Choosing N-representability conditions beyond P, Q and G: 8 electrons in 7 orbitals of the molecule C[SiH2]Cl with its C–Si bond stretched to 3.55 Å

The molecule CH₅ClSi (SMILES C[SiH2]Cl), with its C–Si bond stretched from 1.90 to 3.55 Å. Bond lengths in Å: Si–Cl 2.02; Si–H8 1.46. We keep 8 electrons in 7 localized RHF/cc-pVDZ orbitals, and freeze the other 34. Filled in the mean field: 1 = σ(Si–Cl), 2 = σ(Si–H8), 3 = σ(C–Si), 4 = p(Cl). Empty: 5 = σ*(Si–Cl), 6 = σ*(C–Si), 7 = σ*(Si–H8).

H = Σ h_pq E_pq + ½ Σ (pq|rs)(E_pq E_rs − δ_qr E_ps), where E_pq = a_p†a_q + b_p†b_q, and a and b annihilate up and down electrons. Our bounds are for this finite model, defined by these rounded integrals, with h_pq = h_qp, (pq|rs) = (qp|rs) = (rs|pq) and all others zero. Repulsion integrals under 12 were replaced by their mean field. All energies are in millihartree.
h11 = −3249, h22 = −2552, h33 = −1845, h44 = −2607, h55 = −2170, h66 = −1806, h77 = −1948, h12 = −66, h13 = −69, h14 = −31, h15 = 79, h16 = −63, h17 = −9, h23 = −54, h24 = −27, h25 = −106, h26 = −1, h27 = −98, h35 = −62, h36 = 347, h37 = −56, h47 = −12, h56 = 118, h57 = −125, h67 = 62
(11|11) = 626, (11|22) = 263, (11|33) = 208, (11|44) = 459, (11|55) = 407, (11|66) = 230, (11|77) = 290, (22|22) = 591, (22|33) = 216, (22|44) = 204, (22|55) = 302, (22|66) = 231, (22|77) = 492, (33|33) = 354, (33|44) = 166, (33|55) = 231, (33|66) = 344, (33|77) = 225, (44|44) = 515, (44|55) = 320, (44|66) = 185, (44|77) = 226, (55|55) = 360, (55|66) = 243, (55|77) = 310, (66|66) = 357, (66|77) = 238, (77|77) = 458
(14|14) = 48, (15|15) = 71, (25|25) = 20, (26|26) = 14, (27|27) = 110, (35|35) = 15, (36|36) = 134, (37|37) = 12, (45|45) = 13, (56|56) = 17, (57|57) = 23, (67|67) = 15
(11|13) = 16, (11|15) = −62, (11|16) = 28, (11|17) = −14, (11|25) = 31, (11|27) = 40, (11|35) = 26, (11|36) = −69, (11|56) = −39, (11|57) = 38, (22|14) = 15, (22|15) = 41, (22|17) = 30, (22|26) = 31, (22|27) = −75, (22|35) = −13, (22|36) = −75, (22|37) = 34, (22|47) = 22, (22|67) = −30, (33|15) = 26, (33|16) = −17, (33|26) = −24, (33|27) = 25, (33|36) = 28, (44|15) = −82, (44|16) = 27, (44|17) = −18, (44|25) = 22, (44|27) = 22, (44|35) = 18, (44|36) = −44, (44|47) = −31, (44|56) = −30, (44|57) = 28, (55|13) = 12, (55|23) = 14, (55|27) = 39, (55|36) = −77, (55|56) = −12, (66|15) = 22, (66|16) = −15, (66|26) = −20, (66|27) = 26, (66|36) = 40, (77|15) = 37, (77|17) = 22, (77|26) = 23, (77|27) = −60, (77|36) = −78, (77|37) = 22, (77|47) = 19, (77|67) = −18
(13|36) = −14, (14|45) = −15, (15|16) = −16, (15|17) = 14, (15|36) = −16, (15|47) = 15, (23|27) = 13, (23|36) = −17, (25|57) = 17, (26|27) = −18, (27|36) = −14, (27|67) = 14, (35|56) = −14, (37|67) = −13

How cheaply can we bound the energy E of the lowest singlet to within 0.3? The variational 2-RDM (two-electron reduced density matrix) lower bound, or bootstrap, is a semidefinite program. Its unknowns are the one- and two-body moments (expectation values), and it minimizes ⟨H⟩ under conditions that the true state meets. The moments that it finds, the minimizer, need not be those of any state. They can be taken real, and averaged over spin rotations. We start with the sum rules ⟨N⟩ = 8, ⟨E_pq N⟩ = 8⟨E_pq⟩ and ⟨S²⟩ = 0, and with ⟨O†O⟩ ≥ 0 for every O that removes two electrons (the P condition), adds two (Q) or moves one (G). At each step we try further conditions, going on to larger ones, up to a limit, if none gains much. We shortlist them by their results, and from that list keep the cheapest that meets the target, or else the cheapest that gains at least nine tenths as much as the best.

For orbital 1, say, α1 = a1†a1, β1 = b1†b1, α1′ = 1 − α1, n1 = E11, m1 = 2 − n1, and z1 and d1 project on zero and double occupation. A configuration lists the number of electrons in each orbital. The upper bound comes from a truncated configuration-interaction (CI) trial state, here multireference CISD (up to two electrons moved from 2222000 or 2202020), at −12524.613. Its main configurations, with their weights rounded down, are 2222000 83.5%, 2202020 14.7%, 2022002 0.62%, 2112020 0.24%, 0222200 0.17%, 2002022 0.10%. We build several such states with the help of full CI, which is affordable here, and pick one with a small error. Full CI also guides the search, by showing how much is left to gain. Numbers are computed in floating point unless they are called proved. Proved bounds are rounded outwards. Unproved energies and gains can be off by 1 in their last digit, as we round them so that they add up. Working uses the printed numbers, an expectation value given without working uses the unrounded moments, and a 0 may be a small number rounded.

Step 1. P, Q and G give −12526.706, which leaves a gap of 2.093. We show a few of the moments, rounded, in units of 10⁻⁵. We mostly pick ones that differ a lot from the trial state's, or that a test below depends on.
moment | meaning | trial state | minimizer
z2 | σ(Si–H8) empty | 845 | 953
m1n7 | holes in σ(Si–Cl) times electrons in σ*(Si–H8) | 76 | 841
m2n5 | holes in σ(Si–H8) times electrons in σ*(Si–Cl) | 69 | 1043
m2n7 | holes in σ(Si–H8) times electrons in σ*(Si–H8) | 3139 | 3532
n5n7 | electrons in σ*(Si–Cl) times electrons in σ*(Si–H8) | 52 | 1061
E72² | a pair from σ(Si–H8) to σ*(Si–H8) | −16948 | −17583
E72E36 | electrons from σ(Si–H8) to σ*(Si–H8) and from σ*(C–Si) to σ(C–Si) | −881 | −1874
Against the trial state, the minimizer changes the terms of H that move no electrons by +3.36. Among the others, it saves most on moving a pair from σ(Si–H8) to σ*(Si–H8) (−0.70), then two electrons from σ(Si–H8) and σ(C–Si) to σ*(C–Si) and σ*(Si–H8) (−0.56), then a pair from σ(Si–Cl) to σ*(Si–Cl) (−0.54).

Erdahl's T1 condition is ⟨O†O + OO†⟩ ≥ 0 for any sum O of products of three annihilators. The three-body terms cancel. T2 is like T1, but for products of a creator followed by two annihilators. The negative eigenvalues of the whole T1 matrix, over spin orbitals, add up to −9064 in those units, with most weight on products of the orbitals 356 (7%), 127 (7%), 236 (7%) and 267 (6%). Those of T2 add up to −45147, led by 7†25 (3%), 2†36 (2%), 3†23 (2%) and 1†36 (2%).

To find the numbered tests, we scan thousands of simple inequalities at the minimizer, and pick a few that it breaks, favouring short ones with a large estimated gain.

(1) This tests the amplitude for moving an electron from σ*(Si–Cl) to σ*(Si–H8) with the T1 operators u = b1a2a7, v = b1a2a5 and w = a2a7b7, writing (u,v) for ⟨u†v + vu†⟩.
(u,u) = ⟨β1α2α7 + β1′α2′α7′⟩ = ⟨α7 + β1′α2′ − β1′α7 − α2′α7⟩ = 917 + 201 − 211 − 884 = 23
(v,v) = ⟨β1α2α5 + β1′α2′α5′⟩ = ⟨α5 + β1′α2′ − β1′α5 − α2′α5⟩ = 442 + 201 − 331 − 263 = 49
(w,w) = ⟨α2α7β7 + α2′α7′β7′⟩ = ⟨α2′ − α2′α7 − α2′β7 + α7β7⟩ = 1107 − 884 − 882 + 837 = 178
(u,v) = ⟨a7†a5 − a7†a5β1′ − a7†a5α2′⟩ = 26 − 76 − 21 = −71
(u,w) = ⟨−b7†b1α2′ + b7†b1α7⟩ = −103 + 5 = −98
(v,w) = ⟨a7†b7†b1a5⟩ = 7
For O = 3u + 2v + w, (O,O) = 9(23) + 4(49) + 178 + 12(−71) + 6(−98) + 4(7) = −831, which is impossible. The trial state gives 592. Mixing in 831/1423 ≈ 58% of the trial state would repair it, so alone it can close at most that much of the gap.

(2) This tests the amplitude for moving two electrons from σ(Si–H8) and σ*(C–Si) to σ(C–Si) and σ*(Si–H8) with the T2 operators u = b2†a2a3, v = b7†a2a7 and w = b7†a2a6.
(u,u) = ⟨α2β2′α3 + α2′β2α3′⟩ = ⟨β2′ − α2′β2′ + α2′α3′ − β2′α3′⟩ = 1107 − 953 + 299 − 431 = 22
(v,v) = ⟨α2α7β7′ + α2′α7′β7⟩ = ⟨α7 − α2′α7 + α2′β7 − α7β7⟩ = 917 − 884 + 882 − 837 = 78
(w,w) = ⟨α2α6β7′ + α2′α6′β7⟩ = ⟨α6 − α2′α6 + α2′β7 − α6β7⟩ = 15467 − 510 + 882 − 317 = 15522
(u,v) = ⟨−a3†b7†b2a7⟩ = 22
(u,w) = ⟨−a3†b7†b2a6⟩ = 772
(v,w) = ⟨a7†a6 − a7†a6α2′ − a7†a6β7⟩ = −681 − (−163) − (−164) = −354
For O = 20u − 8v − w, (O,O) = 400(22) + 64(78) + 15522 − 320(22) − 40(772) + 16(−354) = −14270, which is impossible. The trial state gives 8252. So alone it can close at most 14270/22522 ≈ 63% of the gap.

T2′ extends T2 by letting each of its two squares add its own single annihilators, on any of the same orbitals, to O. Braces limit O to some orbitals. Three sets in braces give the orbitals for each of O's three factors. Doublet or quartet limits O to that spin.
A condition's cost is its number of Lagrange multipliers: one for an equation or inequality, and r(r + 1)/2 for each spin block with r rows, which makes 3724 for P, Q and G. Its least eigenvalue is that of its matrix at the current minimizer, in the moments' units, with a row for each distinct product of operators. Its gain is the rise in the bound when we add it and solve again.
To search for good orbitals for a type of condition, we estimate the gains of many choices, solve with up to three of the most promising, and list the best. Other candidates may just take the orbitals of a numbered test. In all we solve with 19 conditions, and list 9.
condition | cost | least eigenvalue | gain
(2) alone | 1 | – | 0.029
(1) alone | 1 | – | 0.033
T1 on {2}{1,7}{5,7} | 34 | −95 | 0.069
T2 on {2,7}†{2}{3,6,7} | 99 | −36 | 0.035
T2′ on {3,5}†{2}{5,7} | 146 | −75 | 0.038
T1 on {2,3,6,7} | 220 | −159 | 0.224
quartet T2 on {2,3,5,7} | 300 | −199 | 0.175
doublet T1 on {2,3}{1,3,6,7}{2,3,6,7} | 465 | −198 | 0.383
quartet T2 on {1,2,3,5,7}†{2,6,7}{3,6,7} | 465 | −153 | 0.376
We keep doublet T1 on {2,3}{1,3,6,7}{2,3,6,7}, and the gap falls to 1.710.

Step 2.
moment | meaning | trial state | minimizer
d5 | σ*(Si–Cl) doubly occupied | 241 | 383
m1m2 | holes in σ(Si–Cl) times holes in σ(Si–H8) | 7 | 781
m2n5 | holes in σ(Si–H8) times electrons in σ*(Si–Cl) | 69 | 1000
E53m2 | an electron from σ(C–Si) to σ*(Si–Cl), times holes in σ(Si–H8) | −3 | −1025
E51E74 | electrons from σ(Si–Cl) to σ*(Si–Cl) and from p(Cl) to σ*(Si–H8) | −3670 | −5414

The negative eigenvalues of T1 add up to −6679, led by 236 (9%), 257 (8%), 356 (7%) and 235 (7%). Those of T2 add up to −34060, led by 5†36 (3%), 6†35 (2%), 7†25 (2%) and 3†16 (2%).

(3) This tests the amplitude for moving an electron from σ(C–Si) to σ*(Si–Cl) with the T2 operators u = b5†a2a5, v = b3†a2a3 and w = b3†a2a5.
(u,u) = ⟨α2α5β5′ + α2′α5′β5⟩ = ⟨α5 − α2′α5 + α2′β5 − α5β5⟩ = 439 − 252 + 248 − 383 = 52
(v,v) = ⟨α2α3β3′ + α2′α3′β3⟩ = ⟨β3′ + α2′α3′ − α2′β3′ − α3′β3′⟩ = 15201 + 185 − 315 − 14950 = 121
(w,w) = ⟨α2β3′α5 + α2′β3α5′⟩ = ⟨α2′ − α2′β3′ − α2′α5 + β3′α5⟩ = 1072 − 315 − 252 + 261 = 766
(u,v) = ⟨−a3†b5†b3a5⟩ = −19
(u,w) = ⟨b5†b3α2′ − b5†b3α5⟩ = −247 − 13 = −260
(v,w) = ⟨−a5†a3α2′ + a5†a3β3′⟩ = −(−266) + 57 = 323
For O = 4u − 3v + 2w, (O,O) = 16(52) + 9(121) + 4(766) − 24(−19) + 16(−260) − 12(323) = −2595, which is impossible. The trial state gives 4700.

(4) This tests the amplitude for moving an electron from σ*(Si–Cl) to σ*(Si–H8) with the T1 operators u = a1a2a5, v = a1a2a7 and w = a2a5a7.
(u,u) = ⟨α1α2α5 + α1′α2′α5′⟩ = ⟨α5 + α1′α2′ − α1′α5 − α2′α5⟩ = 439 + 192 − 365 − 252 = 14
(v,v) = ⟨α1α2α7 + α1′α2′α7′⟩ = ⟨α7 + α1′α2′ − α1′α7 − α2′α7⟩ = 882 + 192 − 190 − 851 = 33
(w,w) = ⟨α2α5α7 + α2′α5′α7′⟩ = ⟨α2′ − α2′α5 − α2′α7 + α5α7⟩ = 1072 − 252 − 851 + 225 = 194
(u,v) = ⟨a7†a5 − a7†a5α1′ − a7†a5α2′⟩ = 30 − 52 − 25 = −47
(u,w) = ⟨−a7†a1α2′ + a7†a1α5⟩ = −54 + 2 = −52
(v,w) = ⟨a5†a1α2′ − a5†a1α7⟩ = −3 − 13 = −16
For O = 4u + 3v + w, (O,O) = 16(14) + 9(33) + 194 + 24(−47) + 8(−52) + 6(−16) = −925, which is impossible. The trial state gives 659. So alone it can close at most 925/1584 ≈ 58% of the gap.

We solve with 28 conditions, and list 12.
condition | cost | least eigenvalue | gain
(4) alone | 1 | – | 0.015
T1 on {2,4,7} | 37 | −28 | 0.017
quartet T2 on {1,5,7} | 45 | −68 | 0.044
doublet T1 on {5}{2,3}{1,3,6,7} | 120 | −75 | 0.050
T1 on {1,2,5,7} | 220 | −62 | 0.045
T2′ on {2,3,5}†{2}{3,5,7} | 396 | −134 | 0.055
T2 on {2,3,5} | 423 | −124 | 0.049
quartet T2 on {1,2,3,5,7}†{2,6,7}{3,6,7} | 465 | −84 | 0.132
T1 on {2,3,5,6,7} | 875 | −186 | 0.324
T1 on {1,3,6}{2,3,5}{5,6,7} | 1099 | −171 | 0.335
T2′ on {3,5,7}†{2,7}{2,3,5,7} | 1110 | −219 | 0.144
doublet T1 on {1,2,3}{2,5,6}{3,5,6,7} | 1225 | −200 | 0.384
We keep doublet T1 on {1,2,3}{2,5,6}{3,5,6,7}, and the gap falls to 1.326.

Step 3. The unit is now 10⁻⁴.
moment | meaning | trial state | minimizer
m1m2 | holes in σ(Si–Cl) times holes in σ(Si–H8) | 1 | 61
m2n5 | holes in σ(Si–H8) times electrons in σ*(Si–Cl) | 7 | 80
n5n7 | electrons in σ*(Si–Cl) times electrons in σ*(Si–H8) | 5 | 71
E72² | a pair from σ(Si–H8) to σ*(Si–H8) | −1695 | −1731
E51E74 | electrons from σ(Si–Cl) to σ*(Si–Cl) and from p(Cl) to σ*(Si–H8) | −367 | −555

The negative eigenvalues of T1 add up to −256, led by 257 (7%), 247 (7%), 225 (6%) and 236 (6%). Those of T2 add up to −1647, led by 2†47 (3%), 2†17 (3%), 7†25 (3%) and 7†27 (3%).

We can ask that a few orbitals have a positive reduced density matrix, with only the electron numbers and spins that the other orbitals can complete. Its higher moments are new unknowns, shared with any other condition on those orbitals. A density matrix has a row for each allowed state. Higher moments are chosen to make the least eigenvalue as large as possible, even where kept conditions share them.
We solve with 24 conditions, and list 10.
condition | cost | least eigenvalue | gain
T1 on {2,5,6,7} | 220 | −2.9 | 0.045
quartet T2 on {1,5,6,7} | 300 | −5.6 | 0.046
T2′ on {1,2,3,6}†{1}{2,3} | 336 | −2.4 | 0.007
quartet T2 on {1,2,3,4,5,6,7}†{1,5,7}{2,5,7} | 903 | −6.5 | 0.092
T1 on {1,3,6}{2,3,5}{5,6,7} | 1099 | −5.1 | 0.038
doublet T1 on {5,7}{1,2,3,6,7}{1,2,5,6,7} | 1176 | −11 | 0.136
quartet T2 on {1,2,3,6,7} | 1275 | −7.4 | 0.118
density matrices of {1,2,5,7} and {1,5,6,7} | 1804 | −0.48 | 0.260
T1 on {1,2,3,5,6,7} | 2695 | −13 | 0.374
quartet T2 on {1,2,3,5,7}†{1,3,4,5,7}{2,3,4,5,7} | 2850 | −7.9 | 0.151
The last addition has cut the gain of T1 on {1,3,6}{2,3,5}{5,6,7} from 0.335 to 0.038. We keep T1 on {1,2,3,5,6,7}, and the gap falls to 0.952.

Step 4.
moment | meaning | trial state | minimizer
m1m2 | holes in σ(Si–Cl) times holes in σ(Si–H8) | 1 | 26
m2n5 | holes in σ(Si–H8) times electrons in σ*(Si–Cl) | 7 | 43
n5n7 | electrons in σ*(Si–Cl) times electrons in σ*(Si–H8) | 5 | 42
E72² | a pair from σ(Si–H8) to σ*(Si–H8) | −1695 | −1722
E51E74 | electrons from σ(Si–Cl) to σ*(Si–Cl) and from p(Cl) to σ*(Si–H8) | −367 | −550
Against the trial state, the minimizer changes the terms of H that move no electrons by +1.71. Among the others, it saves most on moving two electrons from σ(Si–Cl) and p(Cl) to σ*(Si–Cl) and σ*(Si–H8) (−0.55), then a pair from σ(Si–H8) to σ*(Si–H8) (−0.30), then two electrons from σ(Si–Cl) and σ(C–Si) to σ*(Si–Cl) and σ*(C–Si) (−0.30).

The negative eigenvalues of T1 add up to −120, led by 247 (13%), 477 (8%), 127 (8%) and 457 (7%). Those of T2 add up to −918, led by 2†47 (5%), 7†27 (3%), 3†36 (2%) and 1†27 (2%).

Three-positivity is ⟨O†O⟩ ≥ 0 for every O with terms of degree one and three, with the three-body moments as new unknowns.
We solve with 14 conditions, and list 8.
condition | cost | least eigenvalue | gain
T2′ on {2,4,6,7}†{2,4}{2,4,7} | 898 | −4.7 | 0.032
density matrix of {2,4,6,7} | 902 | −0.16 | 0.119
three-positivity on {2,3,4} | 1094 | −1.8 | 0.010
density matrices of {1,2,5,7} and {1,5,6,7} | 1804 | −0.15 | 0.117
doublet T1 on {5,6,7}{1,2,5,6}{1,2,3,4,6,7} | 3081 | −4.6 | 0.067
doublet T1 | 6328 | −6.0 | 0.254
T2 on {2,3,4,6,7}†{2,3,4}{2,3,4,6,7} | 6600 | −6.9 | 0.100
all of T1 | 6958 | −6.0 | 0.259
We keep doublet T1, and the gap falls to 0.698.

Step 5.
moment | meaning | trial state | minimizer
m1m2 | holes in σ(Si–Cl) times holes in σ(Si–H8) | 1 | 25
m2n5 | holes in σ(Si–H8) times electrons in σ*(Si–Cl) | 7 | 37
n5n7 | electrons in σ*(Si–Cl) times electrons in σ*(Si–H8) | 5 | 32
E72² | a pair from σ(Si–H8) to σ*(Si–H8) | −1695 | −1721
E51E74 | electrons from σ(Si–Cl) to σ*(Si–Cl) and from p(Cl) to σ*(Si–H8) | −367 | −457

The negative eigenvalues of T1 add up to −6, led by 127 (19%), 346 (14%), 457 (13%) and 247 (9%). Those of T2 add up to −322, led by 7†27 (4%), 2†27 (4%), 2†47 (4%) and 3†36 (4%).

We solve with 10 conditions, and list 6.
condition | cost | least eigenvalue | gain
T1 on {1,2,3,4,5} | 875 | 0.83 | 0.000
density matrices of {2,3,6,7} and {2,5,6,7} | 1804 | −0.10 | 0.103
quartet T2 on {1,2,3,5,6,7} | 4095 | −2.7 | 0.089
all of T1 | 6958 | −0.94 | 0.005
quartet T2 | 10878 | −3.2 | 0.170
T2 on {2,3,4,5,6,7}†{2,3,4,7}{2,5,6,7} | 17277 | −10 | 0.102
We keep quartet T2, and the gap falls to 0.528.

Step 6.
moment | meaning | trial state | minimizer
m1m2 | holes in σ(Si–Cl) times holes in σ(Si–H8) | 1 | 21
m2n5 | holes in σ(Si–H8) times electrons in σ*(Si–Cl) | 7 | 29
n5n7 | electrons in σ*(Si–Cl) times electrons in σ*(Si–H8) | 5 | 25
E72² | a pair from σ(Si–H8) to σ*(Si–H8) | −1695 | −1720
E61E53 | electrons from σ(Si–Cl) to σ*(C–Si) and from σ(C–Si) to σ*(Si–Cl) | −174 | −244

The negative eigenvalues of T1 add up to −2, led by 247 (32%), 457 (16%), 156 (13%) and 456 (11%). Those of T2 add up to −100, led by 7†27 (7%), 3†36 (6%), 2†27 (5%) and 6†36 (5%).

We solve with 4 conditions, and list 3.
condition | cost | least eigenvalue | gain
three-positivity on {2,5,6,7} | 5732 | −1.5 | 0.018
all of T1 | 6958 | −0.41 | 0.001
T2′ on {1,2,3,5,6,7}†{1,2,3,6,7}{2,3,4,5,6,7} | 46041 | −10 | 0.244
We keep T2′ on {1,2,3,5,6,7}†{1,2,3,6,7}{2,3,4,5,6,7}, and the gap falls to 0.284.

These six additions cost 67632, and meet the target. Leaving out each addition in turn would lose 0.000, 0.000, 0.000, 0.013, 0.003 and 0.244. So quartet T2, the costliest that the target can spare, could now be dropped, which would save 10878 and leave a gap of 0.287. For comparison, P, Q and G would leave 0.693 with all of T1 at a cost of 6958, or 0.181 with all of T2′ at a cost of 74781.

For the conditions that we kept, the Lagrange multipliers write H as a constant plus terms with nonnegative expectation values (a sum-of-squares certificate, too long to print). Rounding them and the trial state, checking in exact arithmetic and rounding the result outwards proves −12524.898 ≤ E ≤ −12524.613.
Evaluating the certificate in the trial state shows where the remaining gap is, rounded so as to add up: 0.003 in P, 0.057 in Q, 0.048 in G, 0.029 in doublet T1, 0.017 in quartet T2 and 0.130 in T2′ on {1,2,3,5,6,7}†{1,2,3,6,7}{2,3,4,5,6,7}. The other conditions have under 0.001 each. Full CI gives −12524.765, so 0.152 of the gap is the trial state's own error.